A sum of squares for eight Pauli strings on five qubits

Each site has a spin ½ with Pauli matrices X, Y, Z, and a string is a product of these. Enclose the lowest eigenvalue E₀ of
  (a) H = −2X₁ − Y₁ − Z₁X₂ − Z₁Z₅ − Z₂X₅ − X₃X₄ − Z₄X₅ + 2Y₁Z₃Y₅
  (b) H = 2X₁ + 2Y₁ + 2Z₁X₂ + 2Z₁Z₅ + Z₂X₅ + 2X₃X₄ − Z₄X₅ − Y₁Z₃Y₅
  (c) H = 2X₁ − 2Y₁ + Z₁X₂ + 2Z₁Z₅ − 2Z₂X₅ − 2X₃X₄ − 2Z₄X₅ − 2Y₁Z₃Y₅

Bounds are rounded outwards (lower ones down, upper ones up). Unless stated otherwise, percentages come from the rounded numbers as printed.

(a) Giving each term its own lowest eigenvalue, E₀ ≥ −10. The aim is to write the energy as a constant plus squares A†A, whose means cannot be negative. In A†A, two strings with real coefficients leave a cross term only if they commute, and a relative factor i reverses that. Take
  A₁ = 3Z₁Z₅ − 2iZ₁Z₂Y₅ − X₂Z₅ − 2X₁Z₃X₅
    A₁†A₁ = 18 − 12Z₂X₅ − 6Z₁X₂ + 12Y₁Z₃Y₅
  A₂ = 9 − 5X₃X₄ − 5Z₄X₅ + 5Y₁Z₃Y₅ − X₂Z₅
    A₂² = 157 − 90X₃X₄ − 90Z₄X₅ + 90Y₁Z₃Y₅ − 18X₂Z₅ + 10X₂X₃X₄Z₅
  A₃ = 5 − 4X₁ − 2Y₁ − Z₁X₂ − 2Z₁Z₅
    A₃² = 50 − 40X₁ − 20Y₁ − 10Z₁X₂ − 20Z₁Z₅ + 4X₂Z₅
Let W = 15A₁†A₁ + 2A₂² + 9A₃², and compare it with the energy term by term:
operator | coefficient in W | in 180H
X₁ | 9·(−40) = −360 | −360
Y₁ | 9·(−20) = −180 | −180
Z₁X₂ | 15·(−6) + 9·(−10) = −180 | −180
Z₁Z₅ | 9·(−20) = −180 | −180
Z₂X₅ | 15·(−12) = −180 | −180
X₃X₄ | 2·(−90) = −180 | −180
Z₄X₅ | 2·(−90) = −180 | −180
Y₁Z₃Y₅ | 15·12 + 2·90 = 360 | 360
X₂Z₅ | 2·(−18) + 9·4 = 0 | 0
X₂X₃X₄Z₅ | 2·10 = 20 | 0
1 | 15·18 + 2·157 + 9·50 = 1034 | 0
So 180H = W − 1034 − 20X₂X₃X₄Z₅. As ⟨W⟩ ≥ 0 and no string's mean exceeds 1 in size, E₀ ≥ (−1034 − 20)/180 = −527/90 ≥ −5.8556.

For an upper bound, take these blocks side by side (unnormalized, with Z = 1 on ↑):
  6|↑↑⟩ + (3 − i)|↑↓⟩ + (3 + 2i)|↓↑⟩ + (6 + i)|↓↓⟩ on sites 1 and 5, with ⟨X₁⟩ = 35/48, ⟨Y₁⟩ = 7/16, ⟨Z₁⟩ = −1/24, ⟨X₅⟩ = 19/24, ⟨Y₁Y₅⟩ = −29/48, ⟨Z₁Z₅⟩ = 25/48
  |↑⟩ on site 2, with ⟨X₂⟩ = 0, ⟨Z₂⟩ = 1
  4|↑↑⟩ + |↓↓⟩ on sites 3 and 4, with ⟨Z₃⟩ = ⟨Z₄⟩ = 15/17, ⟨X₃X₄⟩ = 8/17
A term's mean is the product of its parts' means in the blocks. This gives ⟨H⟩ = −2·(35/48) − 7/16 − 25/48 − 19/24 − 8/17 − (15/17)·(19/24) + 2·(−29/48)·(15/17) = −2221/408 ≤ −5.4436.

Hence −5.8556 ≤ E₀ ≤ −5.4436, a gap of 7.6% of the trial energy's depth below the spectrum's mean (at 0). Numerically (uncertified) E₀ ≈ −5.7772, so the upper bound has 81% of the slack. Of the unrounded lower bound's slack in the ground state, in shares rounded to add up, the squares in turn hold 37%, 10%, 53%, and the leftover terms 0%.

(b) Term by term, E₀ ≥ −13. Take
  A₁ = 6 + 4X₃X₄ − 2Z₄X₅ − Y₁Z₃Y₅ − X₂Z₅
    A₁² = 58 + 48X₃X₄ − 24Z₄X₅ − 12Y₁Z₃Y₅ − 12X₂Z₅ − 8X₂X₃X₄Z₅
  A₂ = 3Z₁Z₅ + 2iZ₁Z₂Y₅ + 2X₂Z₅ + X₁Z₃X₅
    A₂†A₂ = 18 + 12Z₂X₅ + 12Z₁X₂ − 6Y₁Z₃Y₅
  A₃ = 4 + 2X₁ + 2Y₁ + Z₁X₂ + 2Z₁Z₅
    A₃² = 29 + 16X₁ + 16Y₁ + 8Z₁X₂ + 16Z₁Z₅ + 4X₂Z₅
Let W = A₁² + 2A₂†A₂ + 3A₃²:
operator | in W | in 24H
X₁ | 3·16 = 48 | 48
Y₁ | 3·16 = 48 | 48
Z₁X₂ | 2·12 + 3·8 = 48 | 48
Z₁Z₅ | 3·16 = 48 | 48
Z₂X₅ | 2·12 = 24 | 24
X₃X₄ | 48 | 48
Z₄X₅ | −24 | −24
Y₁Z₃Y₅ | −12 + 2·(−6) = −24 | −24
X₂Z₅ | −12 + 3·4 = 0 | 0
X₂X₃X₄Z₅ | −8 | 0
1 | 58 + 2·18 + 3·29 = 181 | 0
So 24H = W − 181 + 8X₂X₃X₄Z₅. Thus E₀ ≥ (−181 − 8)/24 = −63/8 = −7.875.

For an upper bound, take these blocks side by side:
  (2 − 2i)|↑↑↑⟩ + (−5 + 5i)|↑↑↓⟩ + (2 − 2i)|↑↓↑⟩ + (5 − 5i)|↑↓↓⟩ − 7|↓↑↑⟩ + 3|↓↑↓⟩ − 7|↓↓↑⟩ − 3|↓↓↓⟩ on sites 1, 2 and 5, with ⟨X₁⟩ = ⟨Y₁⟩ = −1/2, ⟨X₅⟩ = ⟨Y₁Y₅⟩ = 0, ⟨Z₁X₂⟩ = ⟨Z₁Z₅⟩ = ⟨Z₂X₅⟩ = −41/58
  |↑↑⟩ − |↓↓⟩ on sites 3 and 4, with ⟨Z₃⟩ = ⟨Z₄⟩ = 0, ⟨X₃X₄⟩ = −1
This gives ⟨H⟩ = 2·(−1/2) + 2·(−1/2) + 2·(−41/58) + 2·(−41/58) − 41/58 + 2·(−1) = −437/58 ≤ −7.5344.

Hence −7.875 ≤ E₀ ≤ −7.5344, a gap of 4.5% of the trial energy's depth below the spectrum's mean (at 0). Numerically E₀ ≈ −7.8403, so the upper bound has 90% of the slack. The squares hold 54%, 19%, 27%, and the leftover terms 0%.

(c) Term by term, E₀ ≥ −15. Take
  A₁ = 3 − 2X₃X₄ − 2Z₄X₅ − Y₁Z₃Y₅
    A₁² = 18 − 12X₃X₄ − 12Z₄X₅ − 6Y₁Z₃Y₅
  A₂ = 5 + 2Z₁X₂ − 4Z₂X₅ − 2Y₁Z₃Y₅
    A₂² = 49 + 20Z₁X₂ − 40Z₂X₅ − 20Y₁Z₃Y₅
  A₃ = 6 + 5X₁ − 5Y₁ − 3iX₁Z₅ − 3iY₁Z₅
    A₃†A₃ = 104 + 60X₁ − 60Y₁ + 60Z₁Z₅
Let W = 10A₁² + 3A₂² + 2A₃†A₃:
operator | in W | in 60H
X₁ | 2·60 = 120 | 120
Y₁ | 2·(−60) = −120 | −120
Z₁X₂ | 3·20 = 60 | 60
Z₁Z₅ | 2·60 = 120 | 120
Z₂X₅ | 3·(−40) = −120 | −120
X₃X₄ | 10·(−12) = −120 | −120
Z₄X₅ | 10·(−12) = −120 | −120
Y₁Z₃Y₅ | 10·(−6) + 3·(−20) = −120 | −120
1 | 10·18 + 3·49 + 2·104 = 535 | 0
So 60H = W − 535. As ⟨W⟩ ≥ 0, E₀ ≥ −107/12 ≥ −8.9167.

For an upper bound, take these blocks side by side:
  (4 + i)|↑↑⟩ + 7|↑↓⟩ + (−6 + 3i)|↓↑⟩ + (−3 + 3i)|↓↓⟩ on sites 1 and 5, with ⟨X₁⟩ = −28/43, ⟨Y₁⟩ = 26/43, ⟨Z₁⟩ = 1/43, ⟨X₅⟩ = 110/129, ⟨Y₁Y₅⟩ = −22/43, ⟨Z₁Z₅⟩ = −59/129
  |↑⟩ on site 2, with ⟨X₂⟩ = 0, ⟨Z₂⟩ = 1
  |↑↓⟩ + 3|↓↑⟩ on sites 3 and 4, with ⟨Z₃⟩ = −4/5, ⟨Z₄⟩ = 4/5, ⟨X₃X₄⟩ = 3/5
This gives ⟨H⟩ = 2·(−28/43) − 2·(26/43) + 2·(−59/129) − 2·(110/129) − 2·(3/5) − 2·(4/5)·(110/129) − 2·(−22/43)·(−4/5) = −5492/645 ≤ −8.5147.

Hence −8.9167 ≤ E₀ ≤ −8.5147, a gap of 4.7% of the trial energy's depth below the spectrum's mean (at 0). Numerically E₀ ≈ −8.8805, so the upper bound has 91% of the slack. The squares hold 42%, 6%, 52%.